Whole electrons as constraints: HOB as the B–O bond stretches, (10e, 9o)

The model geometry is linear, with these bond lengths in Å: B–O 1.28; O–H 0.95. From there B–O is set to r = 1.28, 2.2, 2.6 and 3.2 Å, the pieces moving rigidly. At each point H is the Coulomb Hamiltonian of 10 electrons in the 9 active orbitals of a ¹A₁ CASSCF/cc-pVDZ solution, with 2 inner orbitals (2 a₁) kept full. This finite model is defined by its integrals in double precision, and its lower bounds say nothing about the continuum.

The active orbitals are rotated to diagonalize their Löwdin population on one side of the bond, A (B), assigned to A if that exceeds ½, and made natural within each side. At 3.2 Å, A has orbitals 1 and 2 of these (C2v labels), where outer means beyond the valence shells:
1 (a₁): B 2sσ
2 (b₁): B 2pπ
3 (a₁): O 2sσ
4 (b₂): O 2pπ
5 (a₁): σ(O–H); O 2p 71%, H 1s 26%
6 (b₁): O 2pπ
7 (a₁): σ*(O–H); H 1s 54%, O 2p 20%, non-valence 18%
8 (b₂): outer O pπ
9 (a₁): outer O sσ

E(r) is H's lowest singlet eigenvalue, in millihartree (mEh) from −100.229 hartree, and the stretching energy is E(3.2 Å) − E(1.28 Å). Do the density-matrix lower bounds share out fractions of an electron, and what does it buy to forbid that?

Energy bounds are rounded outwards (lower ones down, upper ones up). The gaps and percentages that follow come from the printed numbers.

⟨H⟩ is linear in the one- and two-electron density matrices (the moments), so its minimum under conditions that every state obeys is a lower bound, here certified in interval arithmetic. The minimizing moments are called the optimum. With annihilators a, occupations n = a†a and their total N, ⟨B†B⟩ ≥ 0 for any linear combination B of monomials aa (D), a†a† (Q) or a†a (G). For aaa (T1) or a†aa (T2), the three-electron terms cancel in ⟨B†B + BB†⟩ ≥ 0. The moments are spin-invariant, and obey the sum rules ⟨X(N − 10)⟩ = ⟨XS_z⟩ = 0 for X = 1 or a†a.

A count K, meaning a sum of occupations with integer coefficients, has integer eigenvalues, so ⟨(K − j)(K − j − 1)⟩ ≥ 0 for every whole j. This cut is linear in the moments. It says that if ⟨K⟩ has the fractional part f, then K's variance is at least f(1 − f), where G only asks for 0.

Full CI gives a numerically exact trial state Ψ, and a stretching energy of 237.383 mEh. Each lower bound below is followed by its gap to the trial energy, as a share of that. N_A counts the active electrons on A, and is listed by its mean and variance (rounded and uncertified). A ! marks a variance that no state could have.
r | E ≤ | N_A in Ψ | E ≥ by DQG | its N_A | E ≥ by DQG+T1+T2 | its N_A
1.28 Å | −0.291 | 4.177, 0.936 | −11.67 (4.8%) | 4.179, 0.912 | −0.677 (0.16%) | 4.177, 0.934
2.2 Å | 187.107 | 2.483, 0.329 | 173.36 (5.8%) | 2.485, 0.326 | 186.492 (0.26%) | 2.483, 0.328
2.6 Å | 232.428 | 2.952, 0.053 | 217.83 (6.1%) | 2.930, 0.057 ! | 231.993 (0.18%) | 2.951, 0.053
3.2 Å | 237.092 | 2.997, 0.004 | 224.68 (5.2%) | 2.987, 0.006 ! | 236.738 (0.15%) | 2.997, 0.004
So at 3.2 Å, DQG shares the charge between the sides as no state or mixture of states could. (A's number of orbitals is 2 at 3.2 Å but 4 at 1.28 Å, which shifts N_A between rows by itself.)

At 3.2 Å, Ψ has the leading weights |212221000⟩ 0.971, |212201200⟩ 0.0073, |212111110⟩ 0.0050, |212021020⟩ 0.0031 (digits are occupations), and the mean occupations 2.00, 1.00, 1.99, 1.98, 1.98, 1.00, 0.02, 0.02, 0.01. The DQG optimum has 1.99, 0.99, 1.99, 1.95, 1.97, 1.05, 0.03, 0.02, 0.01. A search over coefficients 0 and ±1 now adds, at first one at a time, cuts that are violated by over 0.001 (n with no arrow counts both spins). Each line describes the optimum under the cuts above it, only the first few are shown, and a sum marked ≈ was taken before rounding. From DQG, each line's cut is the best of up to six tried, except an opening one for N_A.

From DQG, where E ≥ 224.68:
K = N_A = n₁ + n₂ has the mean 2.9869 and the variance 0.0061, below 0.9869×0.0131 = 0.0129 (in Ψ, 2.9971 and 0.0038). Imposing ⟨(K − 2)(K − 3)⟩ ≥ 0 gives E ≥ 224.99, with 2.5% of the gap closed.
K = n₄↑ + n₅↑ + n₆↓ + n₇↑ + n₈↑ has the mean 2.5032 and the variance 0.2428, below 0.5032×0.4968 = 0.2500 (in Ψ, 2.5012 and 0.2537). Imposing ⟨(K − 2)(K − 3)⟩ ≥ 0 gives E ≥ 225.25, with 4.6% of the gap closed so far.
K = n₁↑ + n₂↑ + n₆↑ + n₉↑ has the mean 2.0249 and the variance 0.0224, below 0.0249×0.9751 = 0.0243 (in Ψ, 2.0045 and 0.0056). Imposing ⟨(K − 2)(K − 3)⟩ ≥ 0 gives E ≥ 225.35, with 5.4% of the gap closed so far.
K = n₃↑ + n₄ + n₈ has the mean 2.9594 and the variance 0.0348, below 0.9594×0.0406 = 0.0390 (in Ψ, 2.9950 and 0.0061). Imposing ⟨(K − 2)(K − 3)⟩ ≥ 0 gives E ≥ 225.41, with 5.9% of the gap closed so far.

At 2.2 Å, the orbitals are 1 [B 2sσ, a₁], 2 [B 2pσ, a₁], 3 [σ(O–H), a₁], 4 [O 2pπ, b₁], 5 [O 2pπ, b₂], 6 [σ on O, a₁], 7 [partly outer O pπ, b₁], 8 [partly outer O pπ, b₂] and 9 [σ*(O–H), a₁], with the first 2 on A. Ψ has the leading weights |202222000⟩ 0.529, |212221000⟩ 0.386, |222220000⟩ 0.034, |202112110⟩ 0.0049, and the mean occupations 2.00, 0.48, 1.98, 1.97, 1.97, 1.51, 0.03, 0.03, 0.02. The DQG optimum has 2.00, 0.49, 1.98, 1.96, 1.96, 1.51, 0.04, 0.04, 0.03.

From DQG, where E ≥ 173.36:
K = n₁↑ + n₂ + n₃↓ + n₆ + n₉ has the mean 4.0136 and the variance 0.0119, below 0.0136×0.9864 = 0.0134 (in Ψ, 4.0112 and 0.0155). Imposing ⟨(K − 4)(K − 5)⟩ ≥ 0 gains next to nothing.
K = n₁↑ + n₂ + n₆ + n₉↑ has the mean 3.0107 and the variance 0.0088, below 0.0107×0.9893 = 0.0106 (in Ψ, 3.0088 and 0.0145). Imposing ⟨(K − 3)(K − 4)⟩ ≥ 0 gives E ≥ 173.39, with 0.2% of the gap closed so far.

The lower bounds after up to 25 such cuts each (at most 12 a round), with the share of each gap that the cut for N_A alone closes, and that all of them close (– if the search found none violated by over 0.001 at the start, or there was no gap):
r | DQG and cuts | N_A alone | all cuts | DQG+T1+T2 and cuts | N_A alone | all cuts
1.28 Å | −11.67 (4.8%) | – | – | −0.677 (0.16%) | – | –
2.2 Å | 173.39 (5.8%) | – | 0.2% | 186.492 (0.26%) | – | –
2.6 Å | 218.92 (5.7%) | 1.1% (E ≥ 217.99) | 7.5% | 231.993 (0.18%) | – | –
3.2 Å | 225.46 (4.9%) | 2.5% (E ≥ 224.99) | 6.3% | 236.738 (0.15%) | – | –

At 3.2 Å, DQG with cuts (24 s, the whole search included) is still looser than DQG+T1+T2 without (11 s). In this orbital space the stretching energy is at least 224.68 − (−0.291) = 224.971 mEh by DQG, and at least 236.738 − (−0.291) = 237.029 by DQG+T1+T2.